The mixture A₅B₃C in a one-dimensional trap, with contact forces

Five bosons A of mass 1, three bosons B of mass 1 and one particle C of mass 4 move in ℝ, each with p²/2m + ½mx² (ħ = ω = 1). A pair at distance r has V = 0.5δ(r) for AA, V = −0.75δ(r) for AB, V = −0.5δ(r) for AC, V = 0.25δ(r) for BB and V = −0.5δ(r) for BC. E is the ground-state energy.

Bounds, including those on the pairs' levels, are rounded outwards (lower ones down, upper ones up). The gap and percentages come from the printed numbers.

The total mass is 5 + 3 + 4 = 12. Post's identity makes H − 1/2 a sum of pair terms ½wp² + ½kr² + V, with k = mm′/12 and w = (m + m′)²/(12mm′). For gδ(r) the lowest level is η√(wk), where 2Γ(¾ − η/2)/Γ(¼ − η/2) = −γ and γ = g/(w³k)^¼.
pair | number | k | w | √(wk) | γ | η | level ≥
AA | 10 | 1/12 | 1/3 | 0.1667 | 2.121 | 1.0999 | 0.1833
AB | 15 | 1/12 | 1/3 | 0.16666667 | −3.181980515 | −5.03819960 | −0.8397
AC | 5 | 1/3 | 25/48 | 0.4167 | −1.0733 | −0.4308 | −0.1796
BB | 3 | 1/12 | 1/3 | 0.16667 | 1.06066 | 0.90838 | 0.1513
BC | 3 | 1/3 | 25/48 | 0.4167 | −1.0733 | −0.4308 | −0.1796
So E ≥ 0.5 + 10 × 0.1833 − 15 × 0.8397 − 5 × 0.1796 + 3 × 0.1513 − 3 × 0.1796 = −11.2454.

The internal kinetic energy of A₅ and B₃ can be reshared, since any normalized mix of pᵢ − P/N, pⱼ − P′/N′ and two species' relative momentum is conjugate to r, with P and P′ their total momenta. A share s from N bosons of total mass M gives like pairs w = 4s/M, and n unlike pairs √w = Σ√(s(N − 1)²/Mn) + √((M + M′)²/12MM′n). A gives 0.09 (was 5/12) to AA, 0.684 (was 1/4) to AB and 0.226 (was 1/3) to AC; B gives 0.788 (was 5/12) to AB, 0.031 (was 1/4) to BB and 0.181 (was 1/3) to BC (70 ms to optimize).
pair | w, rounded down | √(wk) | γ | η | level ≥
AA | 0.09 × 4/5 ≥ 0.072000 | 0.07746 | 6.695 | 1.3430 | 0.1040
AB | [√(0.684 × 16/75) + √(0.788 × 4/45) + √(16/675)]² ≥ 0.64098 | 0.2311 | −1.9486 | −1.8382 | −0.4249
AC | [√(0.226 × 16/25) + √(27/400)]² ≥ 0.40975 | 0.3696 | −1.28488 | −0.7101 | −0.2625
BB | 0.031 × 4/3 ≥ 0.041333 | 0.05869 | 5.076 | 1.2988 | 0.0762
BC | [√(0.181 × 4/9) + √(49/432)]² ≥ 0.38491 | 0.3582 | −1.3466 | −0.7986 | −0.2861
Now E ≥ 0.5 + 10 × 0.1040 − 15 × 0.4249 − 5 × 0.2625 + 3 × 0.0762 − 3 × 0.2861 = −6.7757.

From above take exp(−½Σar²), with a = 0.015 for AA, 0.3 for AB, 0.68 for AC, 0.064 for BB and 0.79 for BC. A pair has ⟨r²⟩ = (1/2)R and ⟨δ⟩ = 1/√(πR), where R is its resistance in a network of conductances a. Modes within A have stiffness 5 × 0.015 + 3 × 0.3 + 1 × 0.68 = 1.655 and within B have stiffness 5 × 0.3 + 3 × 0.064 + 1 × 0.79 = 2.482. Energies are rounded up.
pair | R | (1/4)a(1/m + 1/m′) | (1/4)kR | ⟨V⟩ | all such pairs
AA | 2/1.655 ≈ 1.208 | 0.0075 | 0.0252 | 0.2567 | 2.8940
AB | (4/5)/1.655 + (2/3)/2.482 + 1/5.897 ≈ 0.9216 | 0.1500 | 0.0192 | −0.4407 | −4.0725
AC | (4/5)/1.655 + 1/4.952 ≈ 0.6853 | 0.2125 | 0.0572 | −0.3407 | −0.3550
BB | 2/2.482 ≈ 0.8058 | 0.0320 | 0.0168 | 0.1572 | 0.6180
BC | (2/3)/2.482 + 1/4.307 ≈ 0.5008 | 0.2469 | 0.0418 | −0.3986 | −0.3297
With the centre of mass, E ≤ −0.7452.

So −6.7757 ≤ E ≤ −0.7452. The gap 6.0305 is 48% of the trial state's Σ|⟨V⟩| = 12.5, and resharing closed 43% of Post's. Gaussians of the unrounded widths overshoot the reshared levels by totals of 1.9280 for AA, 2.6592 for AB, 0.6424 for AC, 0.3319 for BB and 0.3643 for BC, leaving 0.1047 for the trial state's extra kinetic energy and rounding. Attraction wins, as E is below the free 4.5. Without the trap this state has internal energy −2.247 or less, so some of the atoms bind by themselves.

Changing only AB gives:
V for AB | A's share to AB | Post | reshared | upper
0.75δ(r) | 0.21 | 4.356 | 4.583 | 8.514
−0.375δ(r) | 0.442 | −1.604 | −0.961 | 2.212
−1.5δ(r) | 0.879 | −49.260 | −24.517 | −9.383